Bounds from concavity in the attractive Hubbard model on the three-leg ladder at n = 2/3

Spin-½ electrons move on an infinite one-dimensional lattice with sites A, B and C in each cell. Each cell's bonds, with the far end's cell offset in brackets, are of three types:
  α (legs): A–A(1), C–C(1), with t = 1
  β (legs): B–B(1), with t = 1
  γ (rungs): A–B, B–C, with t = 1.5
Coordination numbers are 3 for A and C, and 4 for B.

  H = −Σ_bonds t T_ij + Σ_sites U d_i,

with T_ij = Σ_σ (c†_iσ c_jσ + h.c.), n_i = n_i↑ + n_i↓ and d_i = n_i↑ n_i↓. Here U = −4. There are n = 2/3 electrons per site, or 2 per cell, and e is the ground-state energy per site. Let x = 1.5 be the hopping on the γ bonds. What do energy bounds at other values of x prove about w = ⟨∂H/∂x⟩ per site, in any ground state at x = 1.5?

Bounds on e and w are rounded outwards (lower ones down, upper ones up), and a tiny safety margin can shift even round values. Gaps come from the printed numbers.

Here w = −(2/3)⟨T_ij on γ bonds⟩, averaged over equivalent terms. The ground state at x = 1.5 is a trial state at any other x, so e(x) ≤ e(1.5) + (x − 1.5)w. A lower bound at a larger x therefore limits w from below, and one at a smaller x from above.

Lower bounds come from Anderson's argument. In a symmetry-averaged state equivalent terms have equal means, so one cell of H − μ Σ n_i has the same mean as any cluster operator h with the same total coefficient for each type of term. That mean is at least the lowest level of h over all particle numbers. The equivalent sites are A ~ C. The coefficients are optimized on the sites A0 B0 A1 B1, and then on A0 B0 A1 B1 C1 A2 B2, there with T_ij and S_i·S_j allowed on further pairs (S_i the spin at i), in 1 s a point. Sites are named by position, so B1 is site B of cell 1. Upper bounds are from matrix-product states of bond dimension up to 56. The gap between the two is given relative to the energy that the upper bound gains over uncorrelated sites, filled at random so as to minimize just the on-site terms.

At x = 1.5, with sites numbered from 1 as listed, the coefficients on four sites, at μ = −2.145, round to
  h = −2 T_13 − T_24 − 3(T_12 + T_34)/2 − 8(d_1 + d_3)/2 − 4(d_2 + d_4)/2 + 4.29(n_1 + n_3)/2 + 2.145(n_2 + n_4)/2.
With 0, 1, 2, … electrons the lowest levels are about 0.00, −1.39, −3.898, −3.22, −3.897, −3.02, −3.51, −0.74, 0.87. The proved minimum gives e ≥ [−3.8977 − 2.145 × 2]/3 ≥ −2.730.

At x = 3, the coefficients on four sites, at μ = −3.863, round to
  h = −2 T_13 − T_24 − 6(T_12 + T_34)/2 − 8(d_1 + d_3)/2 − 4(d_2 + d_4)/2 + 7.726(n_1 + n_3)/2 + 3.863(n_2 + n_4)/2.
The levels are about 0.00, −1.64, −4.162, −3.73, −4.162, −1.00, 1.18, 6.74, 11.18. The proved minimum gives e ≥ [−4.1623 − 3.863 × 2]/3 ≥ −3.963.

The table's other lower bounds, including all those on 7 sites, come from separate certificates that are not shown. Unless stated otherwise, what follows uses the better lower bound in each row.
x | lower bound, 4 sites | lower bound, 7 sites | upper bound | uncorrelated sites | gap
0 | −2.158 | −2.001 | – | – | –
0.375 | −2.222 | −2.010 | – | – | –
0.75 | −2.359 | −2.070 | −1.901 | −1.333 | 30%
1.125 | −2.526 | −2.234 | – | – | –
1.5 | −2.730 | −2.453 | −2.278 | −1.333 | 19%
2.25 | −3.307 | −2.967 | – | – | –
3 | −3.963 | −3.551 | −3.443 | −1.333 | 5.1%
4.5 | −5.333 | −4.869 | – | – | –
6 | −6.727 | −6.247 | – | – | –

The chords from x = 1.5 are:
  to 0: w ≤ (−2.278 + 2.001)/1.5 ≤ −0.184
  to 0.375: w ≤ (−2.278 + 2.010)/1.125 ≤ −0.238
  to 0.75: w ≤ (−2.278 + 2.070)/0.75 ≤ −0.277
  to 1.125: w ≤ (−2.278 + 2.234)/0.375 ≤ −0.117
  to 2.25: w ≥ (−2.967 + 2.278)/0.75 ≥ −0.919
  to 3: w ≥ (−3.551 + 2.278)/1.5 ≥ −0.849
  to 4.5: w ≥ (−4.869 + 2.278)/3 ≥ −0.864
  to 6: w ≥ (−6.247 + 2.278)/4.5 ≥ −0.882
So −0.849 ≤ w ≤ −0.277, from x = 3 and 0.75. The trial state has −0.603 (uncertified). With four sites the range is −0.989 to −0.080. The short chord to 2.25 is not the best, and over so small a step the gap 0.175 amounts to 0.23 in w.

At x = 0.75 the best chords go to 2.25 and 0: w ≥ (−2.967 + 1.901)/1.5 ≥ −0.711 and w ≤ (−1.901 + 2.001)/0.75 ≤ 0.134, against −0.362 in the trial state.
At x = 3 the best chords go to 6 and 1.5: w ≥ (−6.247 + 3.443)/3 ≥ −0.935 and w ≤ (−3.443 + 2.453)/1.5 ≤ −0.660, against −0.896 in the trial state.
These two ranges overlap, so they do not prove that w changes at all. Concavity also fills in the table: e(1.875) is at least the average of −2.453 and −2.967, so at least −2.710, and at most −2.278 + 0.375 × (−0.277) ≤ −2.381.